The transverse-field Ising model on a sawtooth chain of 4 triangles, at Γ = 1

With Pauli matrices on 9 sites, H = C − Γ Σ Xᵢ and C = Σ J ZᵢZⱼ over 12 bonds:
J = −1 on 1–2, 1–3, 2–3, 3–4, 3–5, 4–5, 5–6, 5–7, 6–7, 7–8, 7–9, 8–9
Bound the lowest energy E₀.

Bounds are rounded outwards (lower ones down, upper ones up), and the values g(b) are rounded down before they are summed. Errors come from the printed bounds.

C is least, −12, in 2 configurations, such as all up. So −12 − 9×1 = −21 ≤ E₀ ≤ −12. Give each site half of its bonds' energy, of size at most ½Σ|J|. Xᵢ anticommutes with that, so E₀ ≥ −6×√(1² + 1²) − 3×√(1² + 2²) ≥ −15.194.

No off-diagonal element is positive, so E₀ ≥ min Hψ/ψ over configurations, for any ψ > 0 (Barta). Take ψ = r^(C/2) with r = 0.64. If flipping site i raises C by 2bᵢ, then Hψ/ψ = Σ g(bᵢ) with g(b) = −b/2 − 0.64ᵇ, which is at least −2.168 at b = 4, −1.41 at 2, −1 at 0, −1.442 at −2, −3.961 at −4. The worst configuration at each value of C:
C | configurations | down spins of the worst | Hψ/ψ
−12 | 2 | {} | 3g(4) + 6g(2) ≥ −14.964
−8 | 24 | {1} | 2g(4) + 5g(2) + g(0) + g(−2) ≥ −13.828
−4 | 108 | {3} | g(4) + 4g(2) + 3g(0) + g(−4) ≥ −14.769
0 | 216 | {1,5} | 3g(2) + 4g(0) + g(−2) + g(−4) ≥ −13.633
4 | 162 | {3,7} | 7g(0) + 2g(−4) ≥ −14.922
So Barta's bound is E₀ ≥ −14.964.

The eigenvector certifies −13.90047 ≤ E₀ ≤ −13.90046. It has mean X ≈ 0.43, and weight ≈ 0.63 on the 2 minima of C. Optimized Barta and Rayleigh bounds, with sizes counted after symmetry, and errors from that upper end relative to the 1.90046 that it gains below −12:
  log ψ ∝ C (1 parameter): −14.956 (56%) and −13.462 (23%)
  a weight per bond (5 parameters): −14.438 (28%) and −13.570 (17%)
  + ZᵢZⱼ at distance 2 (10 parameters, 0.1 s): −14.168 (14%) and −13.799 (5.3%)
  + all ZᵢZⱼ (13 parameters): −14.103 (11%) and −13.845 (2.9%)
  + any function of each bᵢ (17 parameters): −13.977 (4.0%) and −13.881 (1.0%)
Minimizing ⟨H⟩ subject only to ⟨O†O⟩ ≥ 0 needs no enumeration. It gives −14.199 (16%; 43 moments) with O spanned by 1 and single Paulis, −14.199 (16%; 86 moments) with bond ZZ too and −13.920 (1.0%; 444 moments, 0.4 s) with all bond strings.

The two simple lower bounds at other fields, each retuned:
Γ | anticommutation ≥ | r | Barta ≥ | E₀ ≤
0.25 | −12.24 | 0.431 | −12.31 | −12.11
3 | −29.80 | 0.839 | −29.14 | −28.19
10 | −90.90 | 0.9499 | −90.57 | −90.31